The anatomy of a DQG certificate for BeF, (7e, 6o)

The bond length is set to 1.40 Å. H is the Coulomb Hamiltonian of 7 electrons in the 6 natural orbitals of a ²A₁ CASSCF/cc-pVDZ solution, with 3 inner orbitals (3 a₁) kept full. This finite model is defined by its integrals in double precision, and its lower bounds say nothing about the continuum.

Orbitals (C2v labels; main atomic weights; outer means beyond the valence shells):
1 (a₁): σ on F; F 2p 86%
2 (b₁), 3 (b₂): F 2pπ
4 (a₁): σ on Be; Be 2s 77%, Be 2p 21%
5 (b₁), 6 (b₂): partly outer F pπ

The determinant Φ with occupations |222100⟩ and unpaired spins up lies at −114.1140 hartree. E is H's lowest doublet eigenvalue, in millihartree (mEh) from there, and −E will be called the correlation energy. Which spin and symmetry blocks of the D, Q and G conditions carry the lower bound, and which squares hold its slack?

Energy bounds are rounded outwards (lower ones down, upper ones up). The gaps and percentages that follow come from the printed numbers, except the channels' shares in Φ and Ψ, which are rounded to add up to 100%.

⟨H⟩ is linear in the one- and two-electron density matrices (the moments), so its minimum under conditions that every state obeys is a lower bound, here certified in interval arithmetic. The minimizing moments are called the optimum. With annihilators a, occupations n = a†a and their total N, ⟨B†B⟩ ≥ 0 for any linear combination B of monomials aa (D), a†a† (Q) or a†a (G). For aaa (T1) or a†aa (T2), the three-electron terms cancel in ⟨B†B + BB†⟩ ≥ 0. T2′ is ⟨B†B + CC†⟩ ≥ 0, where C is of type a†aa and B adds single annihilators to it. The moments are averaged over the doublet (Φ's and Ψ's below, too), and obey the sum rules ⟨S²⟩ = 3/4 and ⟨X(N − 7)⟩ = 0 for X = 1 or a†a. So the 7 electrons form 15/2 singlet and 27/2 triplet pairs, and the 5 holes 4 and 6. The singlet operators are P(p,q) = (a_p↑a_q↓ + a_q↑a_p↓)/√2, P(p,p) = a_p↑a_p↓ and C(p,q) = (a†_p↑a_q↑ + a†_p↓a_q↓)/√2, and the triplets are represented by R(p,q) = a_p↑a_q↑ and M(p,q) = a†_p↑a_q↓. Each condition thus splits into a singlet and a triplet channel, which are matrices with a row for each operator.

Full CI (54 ²A₁ functions) gives a state Ψ with the leading weights |222100⟩ 0.982, |211111⟩ 0.0081, |202120⟩ 0.0044, |220102⟩ 0.0044, |112210⟩ 0.00021, |121201⟩ 0.00021 and occupations 1.999, 1.982, 1.982, 1.000, 0.018, 0.018. Ψ proves E ≤ −51.0624 and is numerically exact, so a lower bound's gap to that is its own slack. DQG gives E ≥ −52.485 in 0.1 s, a gap of 1.4226 mEh, or 2.8% of the correlation energy.

The multipliers found write H − L = Σ w B†B, with L the bound and w ≥ 0 in mEh, up to the sum rules and the spin average. So in Φ the squares add up to −L = 52.485 mEh. These are the largest, with the leading terms of each normalized B (all such details are uncertified).
block | terms of B that annihilate Φ | its other terms | w | ⟨B†B⟩ in Φ | product
G singlet A₁ | 0.66 C(2,5) + 0.66 C(3,6) + … | −0.32 C(4,4) + 0.10 C(5,2) + 0.10 C(6,3) + 0.07 C(2,2) + 0.07 C(3,3) + … | 1806 | 0.022 | 39.7
G triplet A₁ | 0.45 M(2,5) + 0.45 M(3,6) + 0.43 M(5,5) + … | −0.04 M(5,2) − 0.04 M(6,3) + 0.01 M(4,4) + … | 1351 | 0.0026 | 3.51
G triplet A₁ | 0.50 M(2,5) + 0.50 M(3,6) − 0.37 M(1,1) + … | −0.04 M(5,2) − 0.04 M(6,3) + 0.01 M(4,4) + … | 714 | 0.0034 | 2.43
Q singlet A₁ | 0.56 P†(4,4) − 0.52 P†(2,2) − 0.52 P†(3,3) + … | −0.05 P†(5,5) − 0.05 P†(6,6) | 417 | 0.0045 | 1.88
That is 91% of the sum.

In Ψ they add up to the gap, and the bound would be exact if every B annihilated Ψ. These are the largest there.
block | terms of B that annihilate Φ | its other terms | w | ⟨B†B⟩ in Ψ | product
G singlet A₁ | 0.66 C(2,5) + 0.66 C(3,6) + … | −0.32 C(4,4) + 0.10 C(5,2) + 0.10 C(6,3) + 0.07 C(2,2) + 0.07 C(3,3) + … | 1806 | 0.00019 | 0.343
G triplet A₁ | 0.45 M(2,5) + 0.45 M(3,6) + 0.43 M(5,5) + … | −0.04 M(5,2) − 0.04 M(6,3) + 0.01 M(4,4) + … | 1351 | 0.000074 | 0.100
G triplet A₁ | 0.50 M(2,5) + 0.50 M(3,6) − 0.37 M(1,1) + … | −0.04 M(5,2) − 0.04 M(6,3) + 0.01 M(4,4) + … | 714 | 0.00013 | 0.0928
G singlet A₁ | 0.64 C(2,5) − 0.64 C(3,6) + 0.23 C(5,5) + … | 0.19 C(2,2) − 0.19 C(3,3) + … | 679 | 0.00013 | 0.0883
That is 44% of the sum.

Each channel's share of those two sums, over all its squares before rounding, and the bound without it:
channel | rows | in Φ | in Ψ | E ≥ without it | factor on the gap
D singlet | 21 | 3% | 3% | −53.34 | ×1.60
D triplet | 15 | < 1% | 5% | −52.820 | ×1.24
Q singlet | 21 | 7% | 5% | −55.82 | ×3.34
Q triplet | 15 | 1% | 4% | −52.727 | ×1.17
G singlet | 36 | 77% | 55% | −199.4 | ×104
G triplet | 36 | 12% | 28% | −57.00 | ×4.17

Without the G singlet, the optimum violates G, for example on orbitals 2, 3 [F 2pπ] and 5, 6 [partly outer F pπ]. Take B₁ = a†₆↑a₃↑, B₂ = a†₆↓a₃↓ and B₃ = a†₂↑a₅↑.
rounded mean of | Ψ | optimum
B₁†B₁ = n₃↑(1−n₆↑) = n₃↑ − n₃↑n₆↑ | 0.991 | 0.962
B₂†B₂ = n₃↓(1−n₆↓) = n₃↓ − n₃↓n₆↓ | 0.991 | 0.962
B₃†B₃ = (1−n₂↑)n₅↑ = n₅↑ − n₂↑n₅↑ | 0.009 | 0.038
B₁†B₂ = a†₃↑a₆↑a†₆↓a₃↓ = −a†₃↑a†₆↓a₆↑a₃↓ | 0.004 | 0.000
B₁†B₃ = a†₃↑a₆↑a†₂↑a₅↑ = a†₂↑a†₃↑a₆↑a₅↑ | −0.039 | −0.190
B₂†B₃ = a†₃↓a₆↓a†₂↑a₅↑ = a†₂↑a†₃↓a₆↓a₅↑ | −0.049 | −0.190
For B = B₁ + B₂ + 4B₃, the last column gives ⟨B†B⟩ = 0.962 + 0.962 + 16×0.038 + 2×0.000 − 8×0.190 − 8×0.190 = −0.508, against 1.430 in Ψ.

Without the G triplet, the optimum violates G, for example on orbitals 2 [F 2pπ] and 5 [partly outer F pπ]. Take B₁ = a†₂↑a₂↓ and B₂ = a†₅↑a₅↓.
rounded mean of | Ψ | optimum
B₁†B₁ = (1−n₂↑)n₂↓ = n₂↓ − n₂↑n₂↓ | 0.0042 | 0.0016
B₂†B₂ = (1−n₅↑)n₅↓ = n₅↓ − n₅↑n₅↓ | 0.0042 | 0.0009
B₁†B₂ = a†₂↓a₂↑a†₅↑a₅↓ = a†₂↓a†₅↑a₅↓a₂↑ | −0.0039 | −0.0041
In the last column the cross term's size exceeds the Cauchy–Schwarz limit √(0.0016×0.0009) = 0.0012. For B = B₁ + B₂, ⟨B†B⟩ = 0.0016 + 0.0009 − 2×0.0041 = −0.0057, against 0.0006 in Ψ.

Without the Q singlet, the optimum violates Q, for example on orbitals 2 [F 2pπ] and 4 [σ on Be]. Take B₁ = a†₂↑a†₂↓ and B₂ = a†₄↑a†₄↓.
rounded mean of | Ψ | optimum
B₁†B₁ = (1−n₂↑)(1−n₂↓) = 1 − n₂↑ − n₂↓ + n₂↑n₂↓ | 0.005 | 0.002
B₂†B₂ = (1−n₄↑)(1−n₄↓) = 1 − n₄↑ − n₄↓ + n₄↑n₄↓ | 0.000 | −0.006
B₁†B₂ = a₂↓a₂↑a†₄↑a†₄↓ = a†₄↑a†₄↓a₂↓a₂↑ | 0.000 | −0.044
The last column's −0.006 for B₂ is already impossible, and the cross term makes it worse. For B = B₁ + B₂, ⟨B†B⟩ = 0.002 − 0.006 − 2×0.044 = −0.092, against 0.005 in Ψ.

Without the D singlet, the optimum violates D, for example on orbitals 4 [σ on Be] and 5 [partly outer F pπ]. Take B₁ = a₅↓a₅↑ and B₂ = a₄↓a₄↑.
rounded mean of | Ψ | optimum
B₁†B₁ = n₅↑n₅↓ | 0.005 | 0.006
B₂†B₂ = n₄↑n₄↓ | 0.000 | 0.002
B₁†B₂ = a†₅↑a†₅↓a₄↓a₄↑ | 0.000 | −0.015
In the last column the cross term's size exceeds the Cauchy–Schwarz limit √(0.006×0.002) = 0.003. For B = B₁ + B₂, ⟨B†B⟩ = 0.006 + 0.002 − 2×0.015 = −0.022, against 0.005 in Ψ.

Without the D triplet, the optimum violates D, for example on orbitals 2, 3 [F 2pπ] and 5, 6 [partly outer F pπ]. Take B₁ = a₅↑a₂↑ and B₂ = a₆↑a₃↑.
rounded mean of | Ψ | optimum
B₁†B₁ = n₂↑n₅↑ | 0.0002 | −0.0001
B₂†B₂ = n₃↑n₆↑ | 0.0002 | −0.0001
B₁†B₂ = a†₂↑a†₅↑a₆↑a₃↑ | −0.0002 | −0.0004
The last column's −0.0001 for B₁ is already impossible, and the cross term makes it worse. For B = B₁ + B₂, ⟨B†B⟩ = −0.0001 − 0.0001 − 2×0.0004 = −0.0010, against 0.0000 in Ψ.

Dropping a single symmetry block of G gives these lower bounds, and factors on the gap.
symmetry | rows | singlet | triplet
A₁ | 12 | −199.3 (×104) | −56.82 (×4.05)
A₂ | 8 | −55.11 (×2.85) | −52.531 (×1.03)
B₁ | 8 | −52.626 (×1.10) | −52.513 (×1.02)
B₂ | 8 | −52.626 (×1.10) | −52.513 (×1.02)

Adding three-index channels to DQG, one at a time:
added | rows | E ≥ | gap closed | seconds
T1 doublet | 70 | −51.693 | 56% | 0.2
T1 quartet | 20 | −52.029 | 32% | 0.1
T2′ doublet | 222 | −51.1815 | 92% | 0.4
T2′ quartet | 90 | −51.675 | 57% | 0.2
all four | 402 | −51.1815 | 92% | 0.6